12 particles with the inverse-cube repulsion 1/r³ in a periodic 2D cell

12 identical classical particles lie in a periodic cell of area 12, which is a rhombus with cos γ = 1/4. They and their images interact by v(r) = 1/r³. Enclose e₀, the least value of the energy per particle e.

Bounds, including those on the frustration, are rounded outwards (lower ones down, upper ones up). Gaps come from the printed bounds.

The edges are 3.52, 3.52, and the wave exp(2πik·x) with indices (n₁ n₂) has k² = q/23.238, where q = 2n₁² + 2n₂² − n₁n₂. Take Ewald's split v = s + w with s = ∫ exp(−τr²) τ^(1/2) dτ/Γ(3/2) over τ > π, and let a hat denote the Fourier transform. Then e = b + ½ Σ s(r) + ½ Σ m ŵ(k). The first sum is over a particle's partners and images, averaged over particles, and the second over k ≠ 0, with m = |Σ exp(2πik·x)|²/144. The constant is b = [ŵ(0) − w(0)]/2 = 4.18879. Both sums are nonnegative, so e₀ ≥ 4.188.

A Bravais lattice fits if its reciprocal basis has integer indices with determinant ±12. The best found are:
basis | q | first three r (partners) | ½ Σ s | ½ Σ m ŵ | e, at most
(1 −3) (3 3) | 23, 27 | 0.995 (2), 1.078 (2), 1.173 (2) | 0.1746 | 0.1124 | 4.4758
(2 3) (2 −3) | 20, 32 | 0.928 (2), 1.173 (4), 1.76 (4) | 0.2232 | 0.1367 | 4.5487
(2 −2) (3 3) | 20, 27 | 0.928 (2), 1.078 (2), 1.422 (4) | 0.2346 | 0.1431 | 4.5665
(3 0) (2 4) | 18, 32 | 0.88 (2), 1.173 (2), 1.279 (2) | 0.296 | 0.172 | 4.657
None of 304 numerical descents beats the first.

Following Delsarte and Yudin, move a function g(x) = Σ g_k cos(2πk·x)/12 from the first sum to the second. Both stay nonnegative if g lies below s summed over images and g_k ≥ −ŵ(k), and the bound rises by [g₀ − g(0)]/2. Linear programs find g, and Taylor bounds on boxes prove the inequality. Gaps are relative to the 0.287 between b and the upper bound. Unused waves have g_k = 0, so their ½ Σ m ŵ is dropped, which is listed for the best trial on the same scale. The relaxed (dual) optimum can give an unused wave an impossible m ≤ −0.002, and the first with k² < 5.5 is named.
q up to | waves | lower bound | gap | dropped | violated | seconds
5 | 8 | 4.215 | 91% | 39% | m(2 0) = −0.41 | 0.1
12 | 22 | 4.341 | 47% | 39% | m(3 1) = −0.16 | 0.2
23 | 40 | 4.3965 | 28% | 17% | m(4 −1) = −0.36 | 0.2
50 | 86 | 4.4633 | 4.4% | under 0.1% | m(5 3) = −0.20 | 0.4
75 | 124 | 4.4677 | 2.8% | under 0.1% | m(6 4) = −0.0058 | 0.7
113 | 184 | 4.4677 | 2.8% | under 0.1% | m(8 2) = −0.0087 | 0.5
So 4.4677 ≤ e₀ ≤ 4.4758.

Some waves of the best certificate, with m averaged over those related by symmetry (uncertified; 0 means zero within the solvers' tolerance):
indices | number | q | k | ŵ | ŵ + g_k | m, relaxed | m, trial
(1 0) | 4 | 2 | 0.293 | 4.24 | 4.73 | 0 | 0
(1 1) | 2 | 3 | 0.359 | 3.16 | 3.54 | 0 | 0
(1 −1) | 2 | 5 | 0.464 | 1.91 | 2.10 | 0 | 0
(2 0) | 4 | 8 | 0.587 | 0.986 | 1.02 | 0 | 0
(2 1) | 4 | 8 | 0.587 | 0.986 | 1.01 | 0 | 0
(2 −1) | 4 | 12 | 0.719 | 0.448 | 0.358 | 0 | 0
(2 2) | 2 | 12 | 0.719 | 0.448 | 0.338 | 0 | 0
(3 1) | 4 | 17 | 0.855 | 0.180 | 0.0608 | 0 | 0
(3 0) | 4 | 18 | 0.880 | 0.151 | 0.0508 | 0 | 0
(2 −2) | 2 | 20 | 0.928 | 0.107 | 0 | 0.018 | 0
(3 2) | 4 | 20 | 0.928 | 0.107 | 0 | 0.018 | 0
(3 −1) | 4 | 23 | 0.995 | 0.0644 | 0 | 0.44 | 0.50
(3 3) | 2 | 27 | 1.078 | 0.0332 | 0 | 0.94 | 1
(4 1) | 4 | 30 | 1.136 | 0.0204 | 0 | 0.013 | 0
(3 −2) | 4 | 32 | 1.173 | 0.0148 | 0 | 0.0078 | 0
(4 0) | 4 | 32 | 1.173 | 0.0148 | 0 | 0.58 | 0.50
(4 2) | 4 | 32 | 1.173 | 0.0148 | 0.0014 | 0 | 0
(4 −1) | 4 | 38 | 1.279 | 0.00572 | 0.0073 | 0 | 0
(4 3) | 4 | 38 | 1.279 | 0.00572 | 0.012 | 0 | 0
Over all waves, and from unrounded values, the trial's ½ Σ (ŵ + g_k) m is under 1% of the gap, and its pairs' s − g is the rest.

The infinite triangular crystal has e = 4.4464. This cell provably frustrates it, by between 0.021 and 0.030 per particle.